Temple's bound for Be₂He₂H₄¹⁵⁺ as a piece of the simple cubic lattice

Nuclei 1–8, of charges 4, 2, 1, 1, 1, 2, 4, 1, are fixed at (0,1,0), (0,1,1), (1,0,0), (1,1,0), (1,1,1), (1,2,0), (1,2,1) and (2,1,1). An electron in ℝ³, at distances r₁, …, r₈ from them, has H = −½Δ − 4/r₁ − 2/r₂ − 1/r₃ − 1/r₄ − 1/r₅ − 2/r₆ − 4/r₇ − 1/r₈ in atomic units. We enclose its ground energy E from a trial function's mean ⟨H⟩ and variance σ².

Bounds are rounded outwards (lower ones down, upper ones up), and gaps come from the printed numbers. Each basis's ⟨H⟩ and Eckart's numerator are rounded up, and ρ and Eckart's denominator down.

The point group C₂ makes the sites within {1,7}, {2,6}, {3,8} and {4,5} equivalent. The distances, which the sums use unrounded, are
site | to 1 | to 2 | to 3 | to 4 | to 5 | to 6 | to 7 | to 8 | others' charge/distance, summed | ⟨H⟩ in its 1s orbital
1 | 0 | 1 | 1.41 | 1 | 1.41 | 1.41 | 1.73 | 2.24 | 8.59 | −16.6
2 | 1 | 0 | 1.73 | 1.41 | 1 | 1.73 | 1.41 | 2 | 10.8 | −12.4
3 | 1.41 | 1.73 | 0 | 1 | 1.41 | 2 | 2.24 | 1.73 | 9.06 | −8.51
4 | 1 | 1.41 | 1 | 0 | 1 | 1 | 1.41 | 1.41 | 12.9 | −10.6

The ground state has no node, so the group leaves it unchanged, and all trial functions below are invariant too. If ρ is at most the next level of that symmetry, then ⟨(H−E)(H−ρ)⟩ ≥ 0, so E ≥ ⟨H⟩ − σ²/(ρ − ⟨H⟩) once ⟨H⟩ < ρ. Birman–Schwinger with N Sturmian shells on each of the 8 sites and a bounded tail certifies these floors under the first three such levels:
N | lowest | second | third | time
2 | −32.1 | −22.3 | −18.7 | 20 ms
4 | −20.9 | −14.5 | −12.2 | 30 ms
6 | −18.2 | −13.6 | −11.6 | 0.1 s
8 | −17.5 | −13.3 | −11.5 | 0.8 s
9 | −17.32 | −13.18 | −11.43 | 1.5 s
So take ρ = −13.2.

As a first trial function u, add up
2e^(−1.2rᵢ²) + 10e^(−10rᵢ²) for i = 1,7;
e^(−10rᵢ²) for i = 2,6;
e^(−1.2rᵢ²) for i = 4,5.
With T = −½Δ and V = T − H, normalized u has ⟨T⟩ = 4.57, ⟨V⟩ = 20.62, ‖Tu‖² = 87.1, 2⟨Tu,Vu⟩ = 323.4 and ⟨V²⟩ = 551.6. So ⟨H⟩ is in [−16.05, −16.04] and σ² = ‖Hu‖² − ⟨H⟩² ≈ 87.1 − 323.4 + 551.6 − 257.5, from unrounded integrals, is at most 57.9, which gives E ≥ −16.05 − 57.9/2.84 ≥ −36.5.

Now give each site Gaussians with exponents 0.25×2.5ʲ, j = 0–31 for s, 1–10 for p, 1–6 for d and 2–4 for f, and keep their combinations of that symmetry; the interval integrals take 21 s. Temple uses the Ritz vector, and Lehmann's bound is Temple's maximized over the basis, which grows in j or in angular momentum, whichever gives the smaller σ². The split is the percentage of σ² within 0.04 of a site, from 0.04 to 0.4, and beyond 0.4 (uncertified).
basis | size | ⟨H⟩ | σ² ≤ | split | Temple | Lehmann | its gap/(−E)
s, j≤3 | 16 | −15.88 | 47.4 | 39/51/10 | −33.6 | −25.0 | 54%
sp, j≤3 | 52 | −16.18 | 42.1 | 42/51/7 | −30.4 | −20.3 | 24%
spd, j≤3 | 112 | −16.26 | 44.2 | 43/50/7 | −30.8 | −19.7 | 20%
spd, j≤6 | 220 | −16.96 | 43.8 | 89/11/<1 | −28.7 | −18.5 | 9.1%
spd, j≤10 | 284 | −16.997 | 9.34 | 100/<1/<1 | −19.46 | −17.63 | 3.7%
spd, j≤15 | 304 | −16.998 | 0.993 | 99/<1/1 | −17.26 | −17.19 | 1.1%
spd, j≤20 | 324 | −16.9980 | 0.110 | 91/2/7 | −17.027 | −17.026 | 0.16%
spd, j≤25 | 344 | −16.99808 | 0.0198 | 52/7/41 | −17.0033 | −17.0029 | 0.028%
spd, j≤31 | 368 | −16.99808 | 0.0104 | 8/14/78 | −17.0009 | −17.0005 | 0.014%
spdf, j≤31 | 452 | −16.998427 | 0.00172 | 40/21/39 | −16.99888 | −16.99883 | 0.0024%
In the last row Temple's bound is 0.00172/3.80 ≈ 0.00045 under ⟨H⟩, and beats the Sturmian floor −17.32.

Raising the top exponent from 2384 to 232831 divides σ² by 9.4 and lifts Temple's bound by 2.2, while the unrounded ⟨H⟩ moves by 0.0001. A missing cusp costs variance in proportion to (charge × ψ)² at the site. The best ψ has |ψ| = 2.9 at {1,7}, |ψ| = 0.29 at {2,6}, |ψ| = 0.020 at {3,8} and |ψ| = 0.20 at {4,5}, which, counting every site, predicts shares of 100%, <1%, <1% and <1%; within 0.04 of the sites, the row spd, j≤10 has 100%, <1%, <1% and <1%. In the row spd, j≤6, Lehmann's vector cuts Temple's error, measured from −16.998427, 7.8-fold although only 38% of it is the wanted state; 62% is the last row's second Ritz state, at −13.0.

Leaving out some of the 452 functions moves the two unrounded bounds as follows:
left out | ⟨H⟩ rises by | Lehmann falls by
j>10 | 0.00015 | 0.61
exponents up to 0.625 | 8.4×10⁻⁶ | 3.8×10⁻⁵
p | 0.011 | 0.061
d | 0.0060 | 0.015
f | 0.00034 | 0.0016
those on {1,7} | 1.1 | 1.0
those on {2,6} | 0.0070 | 0.022
those on {3,8} | 1.7×10⁻⁵ | 0.00022
those on {4,5} | 0.0014 | 0.0098

The second level's floor from N = 2, −22.3, is under E itself and can't serve as ρ. With ρ = −14.5 from N = 4, Temple's last gap would be 0.00069 in place of 0.00045. Ignoring symmetry, ρ couldn't exceed the first excited level, about −16.629 (uncertified), which would widen the gap at least 10-fold. Lehmann's method with two levels under ρ = −11.5 gives E ≥ −16.99871. Its floor for the second level of this symmetry, with the second Ritz value, puts that level in [−12.98318, −12.98250], which is [4.01524, 4.01621] above E. By Eckart's inequality, at most (⟨H⟩ − E)/(ρ − E) ≤ 0.00029/3.79 ≤ 7.7×10⁻⁵ of the last Ritz vector's squared norm lies outside the true state. Altogether −16.99871 ≤ E ≤ −16.998427.